Building the Kantorovich potential of four electrons on 10 sites of a Lieb lattice

A finite lattice model has four electrons, at most two per site. The sites are A (0,0), B (2,0), C (0,1), D (1,1), E (2,1), F (3,1), G (4,1), H (0,2), J (2,2), K (2,3):

  A   B
  C D E F G
  H   J
      K

The Coulomb pair energy 60/r is rounded to w = 60, 42, 30, 27, 21, 20, 19, 17, 15, 15 at squared distances r² = 1, 2, 4, 5, 8, 9, 10, 13, 16, 17. A pair on one site has w = 90. The mean occupations are ρ = A 0.2, B 0.3, C 0.5, D 0.4, E 0.3, F 0.2, G 0.2, H 0.7, J 0.7, K 0.5. A plan is a mixture of configurations (lists of occupied sites) with these means, and V is the least mean repulsion of any plan. No quantum state with these occupations has less.

The pair energies are
   A  B  C  D  E  F  G  H  J  K
A 90 30 60 42 27 19 15 30 21 17
B    90 27 42 60 42 27 21 30 20
C       90 60 30 20 15 60 27 21
D          90 60 30 20 42 42 27
E             90 60 30 27 60 30
F                90 60 19 42 27
G                   90 15 27 21
H                      90 30 27
J                         90 60
K                            90

Given any potential u on the sites, call a configuration's repulsion minus its sum of u its net energy. If c is the lowest of the 615 net energies, averaging gives V ≥ c + Σ u_i ρ_i. Start from the Fermi–Amaldi potential, 3/4 of Σ_j w_ij ρ_j, rounded: u = A 100, B 106, C 132, D 140, E 137, F 107, G 79, H 129, J 142, K 116. The lowest is AEHK, with c = 158 − 100 − 137 − 129 − 116 = −324, so V ≥ −324 + 499.8 = 175.8.

If every lowest configuration has at most k electrons in a set S, but ρ(S) > k, raising u on S by δ gains δ(ρ(S) − k), until a fuller configuration ties. Each step scans many sets for an S with a large gain. It lists the configurations that are lowest, then one that ties with them soonest and its present net energy.
1. S = CDJ has ρ = 1.6 but gets none from AEHK. DFHK has 1 there, at 172 − 140 − 107 − 129 − 116 = −320, so δ = 4. Now u = (100, 106, 136, 144, 137, 107, 79, 129, 146, 116), c = −324, V ≥ 182.2.
2. S = ACDJ has ρ = 1.8 but gets 1 from AEHK, DFHK. BCHJ has 2 there, at 195 − 106 − 136 − 129 − 146 = −322, so δ = 2. Now u = (102, 106, 138, 146, 137, 107, 79, 129, 148, 116), c = −326, V ≥ 183.8.
3. S = ACDJK has ρ = 2.3 but gets 2 from AEHK, BCHJ, DFHK, DGHJ. BCJK has 3 there, at 185 − 106 − 138 − 148 − 116 = −323, so δ = 3. Now u = (105, 106, 141, 149, 137, 107, 79, 129, 151, 119), c = −332, V ≥ 184.7.
4. S = ACDEJ has ρ = 2.1 but gets at most 2 from AEHK, BCHJ, BCJK, DFHK, DGHJ. CDGJ has 3 there, at 191 − 141 − 149 − 79 − 151 = −329, so δ = 3. Now u = (108, 106, 144, 152, 140, 107, 79, 129, 154, 119), c = −338, V ≥ 185.
5. S = CDEFHJK has ρ = 3.3 but gets 3 from AEHK, BCHJ, BCJK, CDGJ, DGHJ. CDFK has 4 there, at 185 − 144 − 152 − 107 − 119 = −337, so δ = 1. Now u = (108, 106, 145, 153, 141, 108, 79, 130, 155, 120), c = −341, V ≥ 185.3.

The lowest configurations can now be mixed into ρ, and such a plan attains the bound:
probability | configuration | repulsion | sum of u
0.2 | AEHK | 27 + 30 + 17 + 27 + 30 + 27 = 158 | 499
0.2 | BCJK | 27 + 30 + 20 + 27 + 21 + 60 = 185 | 526
0.2 | DFHJ | 30 + 42 + 42 + 19 + 42 + 30 = 205 | 546
0.1 | BCHJ | 27 + 21 + 30 + 60 + 27 + 30 = 195 | 536
0.1 | CDGJ | 60 + 15 + 27 + 20 + 42 + 27 = 191 | 532
0.1 | CEHK | 30 + 60 + 21 + 27 + 30 + 27 = 195 | 536
0.1 | DGHJ | 20 + 42 + 42 + 15 + 27 + 30 = 176 | 517
Hence V = 0.2·158 + 0.2·185 + 0.2·205 + 0.1·195 + 0.1·191 + 0.1·195 + 0.1·176 = 185.3, which is 148.08 below the mean field, ½Σ_ij w_ij ρ_i ρ_j = 333.38. Relative to that 148.08, the gap was 6.4% initially, 2.1% after step 1, 0.41% after step 3 and 0.20% after step 4.

An error in the potential leaves the bound valid, at this price:
change | a lowest configuration | change in c | change in Σ u_i ρ_i | loss
u_H + 5 | AEHK | −5 | 3.5 | 1.5
u_H − 5 | BCJK | 0 | −3.5 | 3.5
u_C + 5 | BCHJ | −5 | 2.5 | 2.5
u_C − 5 | AEHK | 0 | −2.5 | 2.5
u_D + 5 | CDFK | −5 | 2 | 3
u_D − 5 | AEHK | 0 | −2 | 2
u_E + 5 | AEHK | −5 | 1.5 | 3.5
u_E − 5 | BCHJ | 0 | −1.5 | 1.5